Building a superpotential for a regularized Yukawa well, one function at a time

In the continuum in three dimensions, H = −∇² + V(r) (ħ = 1, mass ½), with V(r) = −5(e^(−r) − e^(−3r))/r. Bound the lowest level E with ℓ = 0 by factorizing H. Errors are relative to the binding energy.

Bounds are rounded outwards (lower ones down, upper ones up). Errors come from the printed numbers, unless stated otherwise.

For ℓ = 0 and any φ(r), let A = d/dr − 1/r + φ. On reduced radial functions H = A†A + L, where L = V + φ′ + 2φ/r − φ², so E ≥ inf L (Barta), as A†A ≥ 0. If the solution of Au = 0 has a finite norm and energy, it gives the upper bound ⟨L⟩. Maximizing inf L is a convex problem. Of 27 candidate terms, each step adds the one that does best and can be rounded and proved in interval arithmetic, with near ties going to the shorter formula. A few of the others, picked by rank, are compared with it, using unrounded and uncertified optima. The tables give each step's bounds, L at a few radii, and the time to round and prove the lower bound. Errors are measured from the middle of the node count's interval.

1. Alone, r e^(−r) leaves an error of 73%. Using 1/(5 + r) instead would make it 1.5 times as large, and using e^(−0.2r) instead would make it 1.6 times as large. With φ = 3.1r e^(−r), L = −5e^(−r)/r + 9.3e^(−r) − 3.1r e^(−r) − 9.61r²e^(−2r) + 5e^(−3r)/r ≥ −0.75, tightest at r ≈ 1.4.
2. Adding a constant removes 50% of the error. That gain would be 85% as large with 1/(5 + r), 71% with r/(1 + r²) and 14% with r/√(0.25 + r²). With φ = 2r e^(−r) + 0.24, L = 0.48/r − 0.0576 − 5e^(−r)/r + 6e^(−r) − 2.96r e^(−r) − 4r²e^(−2r) + 5e^(−3r)/r ≥ −0.592, tightest at r ≈ 1.0. Here u = r exp(−0.24r + 2e^(−r) + 2r e^(−r)).
3. Adding r/(25 + r²) removes 76% of the error. That gain would be 99% as large with r e^(−0.2r), 93% with 1/(0.5 + r) and under 1% with 1/r. With φ = 1.5r e^(−r) + 0.34 + 4.24r/(25 + r²), L = 0.68/r − 0.1156 + 12.72/(25 + r²) − 2.8832r/(25 + r²) − 5e^(−r)/r + 4.5e^(−r) − 2.52r e^(−r) − 26.4576r²/(25 + r²)² − 12.72r²e^(−r)/(25 + r²) − 2.25r²e^(−2r) + 5e^(−3r)/r ≥ −0.472, tightest at r ≈ 0.50 and 1.8.
4. Adding r/(0.25 + r²) removes 77% of the error. That gain would be 96% as large with r e^(−2r). With φ = 11r e^(−r)/7 + 0.04 + 6.95r/(25 + r²) + 0.186r/(0.25 + r²), φ′ = 11(1 − r)e^(−r)/7 − 6.95(5 + r)(r − 5)/(25 + r²)² − 0.744(1 + 2r)(2r − 1)/(1 + 4r²)² and L ≥ −0.4434, tightest at r ≈ 0.12, 0.66 and 1.9.
5. Adding r e^(−4r²) removes 78% of the error. That gain would be 99% as large with r/(1 + r²). With φ = 1.46r e^(−r) + 0.05 + 7.027r/(25 + r²) + 0.2225r/(0.25 + r²) − 0.098r e^(−4r²), φ′ = 1.46(1 − r)e^(−r) − 7.027(5 + r)(r − 5)/(25 + r²)² − 0.89(1 + 2r)(2r − 1)/(1 + 4r²)² + 0.098(8r² − 1)e^(−4r²) and L ≥ −0.4366, tightest at r ≈ 0.52, 1.1 and 2.3.

A validated node count gives −0.43468442 < E < −0.43468441.
step | lower | error | upper | error | L(0.2) | L(0.67) | L(1.3) | L(2.4) | L(5) | time
1 | −0.75 | 73% | u ∉ L² | – | 0.101 | −0.252 | −0.740 | −0.474 | −0.059 | 10 ms
2 | −0.592 | 36% | −0.292 | 33% | −0.085 | −0.575 | −0.574 | −0.335 | −0.032 | 20 ms
3 | −0.472 | 8.6% | −0.4336 | 0.25% | 0.214 | −0.454 | −0.458 | −0.455 | −0.385 | 40 ms
4 | −0.4434 | 2.0% | −0.434634 | 0.012% | −0.3980 | −0.4433 | −0.4353 | −0.4392 | −0.4067 | 90 ms
5 | −0.4366 | 0.44% | −0.4346777 | 0.0015% | −0.4260 | −0.4342 | −0.4354 | −0.4364 | −0.4320 | 0.1 s

Refitting without one term multiplies the final unrounded error by 78 (r e^(−r)), 33 (a constant), 46 (r/(25 + r²)), 17 (r/(0.25 + r²)) and 4.7 (r e^(−4r²)). At step 4 the dual optimum (uncertified), the lowest-energy distribution that these terms can't rule out, puts probabilities 0.010, 0.377 and 0.613 at r ≈ 0.125, 0.638 and 1.95. Its ⟨r⟩ ≈ 1.44 and ⟨V⟩ ≈ −1.42 compare with the true 1.50 and −1.42.